Closed-form bounds for a 16-site piece of the square lattice in the Hubbard model

The sites, with one orbital each, lie on a square grid:

 1   2   3   4
 5   6   7   8
         9  10  11
        12  13  14
            15  16

The 22 nearest-neighbour bonds are 1–2–3–4, 5–6–7–8, 9–10–11, 12–13–14, 15–16, 1–5, 2–6, 3–7, 4–8, 7–9, 8–10, 9–12, 10–13, 11–14, 13–15 and 14–16. The Hamiltonian is H = −t Σ hᵢⱼ + U Σ nᵢ↑nᵢ↓, where hᵢⱼ = Σσ (c†ᵢσ cⱼσ + h.c.) hops along a bond. Here t = 1 and U = 2, so energies are in units of t.

We bracket E₀, the lowest energy of this finite lattice model with 16 electrons, from the bond graph and its spectrum. Working figures are rounded, while bounds come from interval arithmetic.

Bounds are rounded outwards (lower ones down, upper ones up), and working figures to the nearest. Gaps and percentages come from the printed bounds, and a percentage after “at least” is rounded down.

The graph is bipartite, with the eight sites 1, 3, 6, 8, 9, 11, 13 and 16 on one sublattice and eight on the other, so by Lieb's theorem the ground state has spin 0. Its adjacency matrix A has two zero eigenvalues, and the others are ±x, where y = x² solves y⁷ − 22y⁶ + 174y⁵ − 620y⁴ + 1053y³ − 843y² + 292y − 35 = 0. So x = 3.0002, 2.5151, 1.8126, 1.3081, 1, 0.6393 and 0.5172. Dropping the repulsion gives E₀ ≥ −2Σx ≥ −21.586.

At half filling the repulsion equals Σ(nᵢ − 1)². Give each site all of its repulsion and half of each hop. Its d neighbours act as one orbital with hopping √d/2, so that star's lowest energy is 0.5 − √(0.25 + d). With seven of degree 2, six of degree 3 and three of degree 4, E₀ ≥ −7×1.0000 − 6×1.3028 − 3×1.5616 = −19.5016.

Langer and Mattis's bound splits H − 8 by spin, into two copies of Tσ + 0.5Σsᵢ(nᵢσ − ½), where Tσ is one spin's hopping and sᵢ = 2nᵢ,−σ − 1 = ±1 is conserved. With s the diagonal matrix of those signs, each is at least −½tr√(A² + 0.25 − 0.5(As + sA)). Changing sign on one sublattice reverses only the last term, so by concavity it can be dropped:
E₀ ≥ 8 − tr√(A² + 0.25) ≈ 8 − 2(3.0416 + 2.5643 + 1.8803 + 1.4004 + 1.1180 + 0.8116 + 0.7194) − 2×0.5 = −16.0712, and the certified bound is E₀ ≥ −16.072.

Counting closed walks avoids the eigenvalues. From tr A² = 44, Jensen's inequality gives E₀ ≥ 8 − 16√(11/4 + 0.25) ≥ −19.713. The graph has 22 bonds, 43 two-bond paths, 84 three-bond paths, 18 three-armed stars, seven 4-cycles, 30 tailed 4-cycles and six 6-cycles, so tr A⁴ = 2×22 + 4×43 + 8×7 = 272 and tr A⁶ = 2×22 + 12×43 + 6×84 + 12×18 + 48×7 + 12×30 + 12×6 = 2048. The Gauss rule with these moments of y = x² has nodes at the roots of 151y² − 1300y + 1008, 0.8616 and 7.7477, with weights 11.6123 and 4.3877. It can only overestimate √(y + 0.25), whose fourth derivative is negative, so E₀ ≥ −16.652, which recovers 84% of the 3.641 that Jensen lost.

For upper bounds, let the two spins fill the negative levels of −A with opposite staggered potentials ±Δ. At Δ = 0.4, with ω = √(x² + Δ²), each eigenvalue ±x contributes −x²/ω to the hopping energy and Δ/ω to the total staggered moment.

x | eigenvalues | ω | x²/ω | Δ/ω
3.0002 | 2 | 3.0267 | 2.9739 | 0.1322
2.5151 | 2 | 2.5467 | 2.4839 | 0.1571
1.8126 | 2 | 1.8562 | 1.7700 | 0.2155
1.3081 | 2 | 1.3679 | 1.2509 | 0.2924
1.0000 | 2 | 1.0770 | 0.9285 | 0.3714
0.6393 | 2 | 0.7541 | 0.5420 | 0.5304
0.5172 | 2 | 0.6538 | 0.4091 | 0.6118
0.0000 | 2 | 0.4000 | 0.0000 | 1.0000

The hopping energy is −20.7166, and the moment per site is m = 0.41385. Each site's double occupancy is (1 − mᵢ²)/4, and uneven moments only lower the total, so this spin-density wave's repulsion is at most 8(1 − m²) ≈ 6.6298, and E₀ ≤ −14.086. A self-consistent unrestricted determinant reaches −14.107, with |n↑ − n↓| = 0.51 (1), 0.50 (5), 0.49 (15, 16), 0.46 (6), 0.45 (4, 12), 0.44 (2), 0.42 (9, 13, 14), 0.39 (11), 0.37 (8), 0.36 (3), 0.35 (10) and 0.32 (7) on the sites in brackets.

A product of singlets puts the two-electron ground state on 1–5, 2–6, 3–7, 4–8, 9–12, 10–11, 13–15 and 14–16 (1 − √5 = −1.2361 each). The other 14 bonds average to zero, so E₀ ≤ −9.888.

With the unrestricted determinant, −16.072 ≤ E₀ ≤ −14.107, a gap of 14% of that state's binding energy from separate sites. A matrix-product state of bond dimension 200 reaches −14.943, so at least 42% of that gap is on the upper side. Redoing the closed-form constructions at other U gives:

U | E₀ ≥ | ≤ spin-density wave | ≤ product of singlets | gap to the best of these
0.5 | −19.937 | −19.623 | −14.124 | 1.6%
1 | −18.483 | −17.690 | −12.492 | 4.5%
4 | −12.626 | −9.292 | −6.627 | 36%
8 | −8.620 | −5.231 | −3.777 | 65%
16 | −5.065 | −2.713 | −1.969 | 87%